Where Temple's bound loses for ¹Σg⁺, ³Σu⁺ and ¹Σu⁺ in He₆¹⁰⁺ (line, R = 1.25 bohr)

Two electrons move in the continuum around fixed nuclei: He(1), He(2), He(3), He(4), He(5) and He(6) lie on a line in that order, with spacing R, where R = 1.25. In atomic units Ĥ = h₁ + h₂ + 1/r₁₂, with h = −∇²/2 − 2/r_He(1) − 2/r_He(2) − 2/r_He(3) − 2/r_He(4) − 2/r_He(5) − 2/r_He(6). Energies omit the nuclear repulsion, 5·4/1.25 + 4·4/2.5 + 3·4/3.75 + 2·4/5 + 4/6.25 = 27.84. The point group is D∞h, of whose rotations about the z axis only multiples of 45° are used to sort the states. In each of the sectors ¹Σg⁺ (totally symmetric), ³Σu⁺ (transforming like z) and ¹Σu⁺, the levels are E₀ ≤ E₁ ≤ …, with each multiplet counted once. How is a trial function's residual spread over kinetic energy, and what does weighting it gain?

Bounds are rounded outwards (lower ones and ρ down, upper ones up), and gaps and percentages come from the printed numbers. Gaps, w and w·m are rounded up, and shares of ‖r‖² down.

Certified lower bounds on the levels of h include −7.713 (1σg), −7.198 (1σu), −6.639 (2σg) and −6.083 (2σu). Their sums bound the levels of Ĥ, as the repulsion is positive. Bazley's projection, 1/r₁₂ ≥ (Q r₁₂ Q)⁻¹ with Q spanned by the pairs of 31 orbitals, restores part of it:

sector | some low configurations without repulsion | Bazley's E₀ ≥ | Bazley's E₁ ≥
¹Σg⁺ | (1σg)² −15.426, (1σu)² −14.396, 1σg 2σg −14.352 | −14.633 | −13.817
³Σu⁺ | 1σg 1σu −14.911, 1σu 2σg −13.837, 1σg 2σu −13.796 | −14.436 | −13.417
¹Σu⁺ | 1σg 1σu −14.911, 1σu 2σg −13.837, 1σg 2σu −13.796 | −14.092 | −13.234

For a normalized ψ of K symmetrized correlated Gaussians, λ = ⟨Ĥ⟩ is an upper bound and r = (Ĥ − λ)ψ is the residual. If λ < ρ ≤ E₁, then (Ĥ − E₀)(Ĥ − ρ) ≥ 0, which gives Temple's E₀ ≥ λ − ‖r‖²/(ρ − λ). Even with half its kinetic energy, h is certified to stay above −12.7. So with T the electrons' kinetic energy and any s > 0, Ĥ + c ≥ (T + s)/2 for c = 25.4 + s/2. Dividing the product by Ĥ + c discounts the residual's short wavelengths, and gives the weighted bound E₀ ≥ λ − μ(ρ + c)/(ρ − λ) for a certified μ ≥ 2⟨r|(T + s)⁻¹|r⟩. Both norms are rounded up far enough to cover the rounding of λ.

Both norms come from m(t) = ⟨r|exp(−tT)|r⟩, in which kinetic energies above about 1/t are damped: ‖r‖² = m(0), and μ must be at least 2∫exp(−st)m(t)dt over t > 0. That integrand is convex, so trapezoids overestimate it, and any μ ≥ Σ w·m will do. The weight w is exp(−st) times the lengths of the intervals beside t, with 2/s for the unbounded one. Each sector's first table has m for several bases, and that sum for the largest, all rounded up. Its second compares some smaller bases' gaps with their error, estimated by the height δ of their λ above the best one.

¹Σg⁺ has ρ = −13.817, s = 5 and c = 27.9:

t | m, K = 16 | m, K = 64 | m, K = 256 | w | w·m
0 | 5.82 | 1.88 | 0.290 | 2.00×10⁻⁵ | 5.80×10⁻⁶
2×10⁻⁵ | not computed | not computed | 0.0257 | 0.000100 | 2.57×10⁻⁶
0.0001 | not computed | 0.565 | 0.00838 | 0.000480 | 4.03×10⁻⁶
0.0005 | 2.75 | 0.211 | 0.00262 | 0.00190 | 4.98×10⁻⁶
0.002 | 1.39 | 0.0820 | 0.000878 | 0.00941 | 8.27×10⁻⁶
0.01 | 0.469 | 0.0221 | 0.000194 | 0.0457 | 8.87×10⁻⁶
0.05 | 0.108 | 0.00372 | 2.51×10⁻⁵ | 0.148 | 3.72×10⁻⁶
0.2 | 0.0126 | 0.000413 | 2.17×10⁻⁶ | 0.203 | 4.41×10⁻⁷

The sum is at most 3.87×10⁻⁵. With μ = 3.87×10⁻⁵ and λ = −14.570801 the gap is 3.87×10⁻⁵·14.083/0.753801 ≤ 0.000724, against Temple's 0.290/0.753801 ≤ 0.385. So E₀ ∈ [−14.571525, −14.570801].

K | λ | δ | ‖r‖² | μ | Temple gap/δ | weighted gap/δ
2 | −14.083 | 0.488 | 11.4 | 0.583 | 88 | 63
4 | −14.305 | 0.266 | 10.2 | 0.309 | 79 | 34
8 | −14.462 | 0.109 | 7.78 | 0.153 | 111 | 31
16 | −14.536 | 0.0348 | 5.82 | 0.0613 | 233 | 35

³Σu⁺ has ρ = −13.417, s = 5 and c = 27.9:

t | m, K = 16 | m, K = 64 | m, K = 256 | w | w·m
0 | 5.85 | 1.67 | 0.289 | 5.00×10⁻⁶ | 1.45×10⁻⁶
5×10⁻⁶ | not computed | not computed | 0.0504 | 2.00×10⁻⁵ | 1.01×10⁻⁶
2×10⁻⁵ | not computed | not computed | 0.0198 | 9.50×10⁻⁵ | 1.89×10⁻⁶
0.0001 | not computed | 0.459 | 0.00619 | 0.000480 | 2.98×10⁻⁶
0.0005 | 2.70 | 0.178 | 0.00195 | 0.00190 | 3.71×10⁻⁶
0.002 | 1.34 | 0.0650 | 0.000666 | 0.00941 | 6.27×10⁻⁶
0.01 | 0.429 | 0.0175 | 0.000165 | 0.0457 | 7.55×10⁻⁶
0.05 | 0.0862 | 0.00282 | 2.49×10⁻⁵ | 0.148 | 3.69×10⁻⁶
0.2 | 0.0107 | 0.000271 | 2.59×10⁻⁶ | 0.203 | 5.26×10⁻⁷

The sum is at most 2.91×10⁻⁵. With μ = 2.91×10⁻⁵ and λ = −14.401770 the gap is 2.91×10⁻⁵·14.483/0.984770 ≤ 0.000428, against Temple's 0.289/0.984770 ≤ 0.294. So E₀ ∈ [−14.402198, −14.401770].

K | λ | δ | ‖r‖² | μ | Temple gap/δ | weighted gap/δ
2 | −13.919 | 0.483 | 12.0 | 0.590 | 49 | 35
4 | −14.150 | 0.252 | 10.4 | 0.316 | 56 | 25
8 | −14.300 | 0.102 | 8.02 | 0.149 | 89 | 24
16 | −14.372 | 0.0298 | 5.85 | 0.0554 | 206 | 28
64 | −14.4006 | 0.00117 | 1.67 | 0.00262 | 1451 | 33

¹Σu⁺ has ρ = −13.234, s = 5 and c = 27.9:

t | m, K = 16 | m, K = 64 | m, K = 256 | w | w·m
0 | 6.70 | 2.36 | 0.344 | 2.00×10⁻⁵ | 6.88×10⁻⁶
2×10⁻⁵ | not computed | not computed | 0.0329 | 0.000100 | 3.29×10⁻⁶
0.0001 | not computed | 0.877 | 0.0114 | 0.000480 | 5.48×10⁻⁶
0.0005 | 3.55 | 0.324 | 0.00351 | 0.00190 | 6.67×10⁻⁶
0.002 | 1.90 | 0.118 | 0.00121 | 0.00941 | 1.14×10⁻⁵
0.01 | 0.619 | 0.0294 | 0.000296 | 0.0457 | 1.36×10⁻⁵
0.05 | 0.137 | 0.00543 | 4.12×10⁻⁵ | 0.148 | 6.10×10⁻⁶
0.2 | 0.0185 | 0.000606 | 3.44×10⁻⁶ | 0.203 | 6.99×10⁻⁷

The sum is at most 5.42×10⁻⁵. With μ = 5.42×10⁻⁵ and λ = −14.028440 the gap is 5.42×10⁻⁵·14.666/0.794440 ≤ 0.001001, against Temple's 0.344/0.794440 ≤ 0.434. So E₀ ∈ [−14.029441, −14.028440].

K | λ | δ | ‖r‖² | μ | Temple gap/δ | weighted gap/δ
4 | −13.713 | 0.315 | 10.8 | 0.374 | 72 | 36
8 | −13.883 | 0.145 | 9.60 | 0.226 | 102 | 35
16 | −13.984 | 0.0444 | 6.70 | 0.0805 | 201 | 35
32 | −14.017 | 0.0114 | 3.93 | 0.0232 | 440 | 38
64 | −14.0264 | 0.00204 | 2.36 | 0.00466 | 1460 | 42

At most 2.72 m(t) of ‖r‖² can lie at kinetic energies T < 1/t, so the rest lies higher. That share is shown for the largest basis, using a lower bound on its ‖r‖². The table also gives the factors by which the error and the two norms fall as K grows, and the enclosure's width relative to the ionization energy (the ion's ground energy, from a separate trial function, less this level's upper bound: −7.690 + 14.570 = 6.880 for ¹Σg⁺, −7.690 + 14.401 = 6.711 for ³Σu⁺, −7.690 + 14.028 = 6.338 for ¹Σu⁺).

sector | share of ‖r‖² | K | δ falls by | μ by | ‖r‖² by | width | seconds for the largest basis
¹Σg⁺ | 1 − 2.72·0.0257/0.289 ≥ 75% at T > 50000 | 4 → 16 | 7.6 | 5.0 | 1.8 | 0.011% | 97
³Σu⁺ | 1 − 2.72·0.0198/0.288 ≥ 81% at T > 50000 | 8 → 64 | 87 | 57 | 4.8 | 0.0064% | 120
¹Σu⁺ | 1 − 2.72·0.0329/0.342 ≥ 73% at T > 50000 | 16 → 64 | 22 | 17 | 2.8 | 0.016% | 120